Proving the ground-state spin of an octahedral d⁷ complex as the hopping varies

The cluster has seven orbitals and 11 electrons, with model parameters in eV:
- ion A: orbitals xz, yz, xy, z² and x²−y² at ε = −20.8, with z² and x²−y² raised by 0.5; U = 5, J = 0.8
- ligand L: orbitals z² and x²−y² at ε = 0; no interaction
Each atom has Σ εᵢnᵢ + U Σ nᵢ↑nᵢ↓, plus Kanamori's (U − 5J/2)nᵢnⱼ − 2J Sᵢ·Sⱼ + J(c†ᵢ↑c†ᵢ↓cⱼ↓cⱼ↑ + h.c.) for each pair of its orbitals. The hopping −t Σσ (c†ᵢσ cⱼσ + h.c.) has t = 2.55 for A(z²)–L(z²) and A(x²−y²)–L(x²−y²). Ligand orbitals are named after the d orbitals whose symmetry they share.

Let H(λ) be this Hamiltonian with every hopping multiplied by λ. E(S) is the finite model's lowest energy with 11 electrons and total spin S. Which spin is lowest at each point of 0.8 ≤ λ ≤ 1.6?

Lower bounds are rounded down, intervals where the spin is proved are rounded inwards, and those that contain a crossing outwards. Percentages come from the printed intervals.

Values on a grid prove nothing in between, but each E is a minimum of functions linear in λ, and so is concave. It therefore lies above the chord through any two lower bounds, between their points, and below the straight line ⟨H(λ)⟩ of any one trial state, whose slope is that state's hopping energy per unit λ. The lower bounds below come from verified Cholesky factorizations (the numbers of multiplets are 112 for S = 1/2 and 35 for S = 3/2; 0.06 s in all), and the lines from the lowest state at each point, rounded upwards.

λ | E(1/2) ≥ | line above E(1/2) | E(3/2) ≥ | line above E(3/2)
0.8 | −80.1324 | −75.3517 − 5.9756λ | −80.6150 | −77.6544 − 3.7006λ
1 | −81.3632 | −75.0494 − 6.3137λ | −81.3894 | −77.3662 − 4.0231λ
1.012 | −81.4391 | −75.0323 − 6.3307λ | −81.4378 | −77.3502 − 4.0389λ
1.6 | −85.3473 | −74.3262 − 6.888λ | −83.9799 | −76.7261 − 4.5335λ

The lines above E(1/2) from λ = 1.012 and 1.6 meet at λ ≈ 1.267, at a height of −83.0533. The rival chord, under E(3/2), is at −82.5402 there and clears both ends too, so S = 1/2 on that whole interval. Between λ = 1 and 1.012, the chord under E(1/2) minus the line −77.3662 − 4.0231λ above E(3/2) goes from 0.0261 to −0.0015228, which gives S = 3/2 from 1 up to 1.01133. The points were chosen one at a time, each near the middle of a long stretch that was still open. Using every interval's chords and the lines from its two ends, they decide this much:

point added | proved | share of the range left open
0.8 and 1.6 | S = 3/2 on (0.8, 0.971); S = 1/2 on (1.073, 1.6) | 13%
1 | S = 3/2 on (0.8, 1.0099); S = 1/2 on (1.0132, 1.6) | 0.41%
1.012 | S = 3/2 on (0.8, 1.01133); S = 1/2 on (1.0115, 1.6) | 0.021%

The quartet and the doublet cross somewhere in 1.01133 ≤ λ ≤ 1.01150. At λ = 1.012 their lines' slopes are −4.0389 and −6.3307, so raising λ favours the doublet.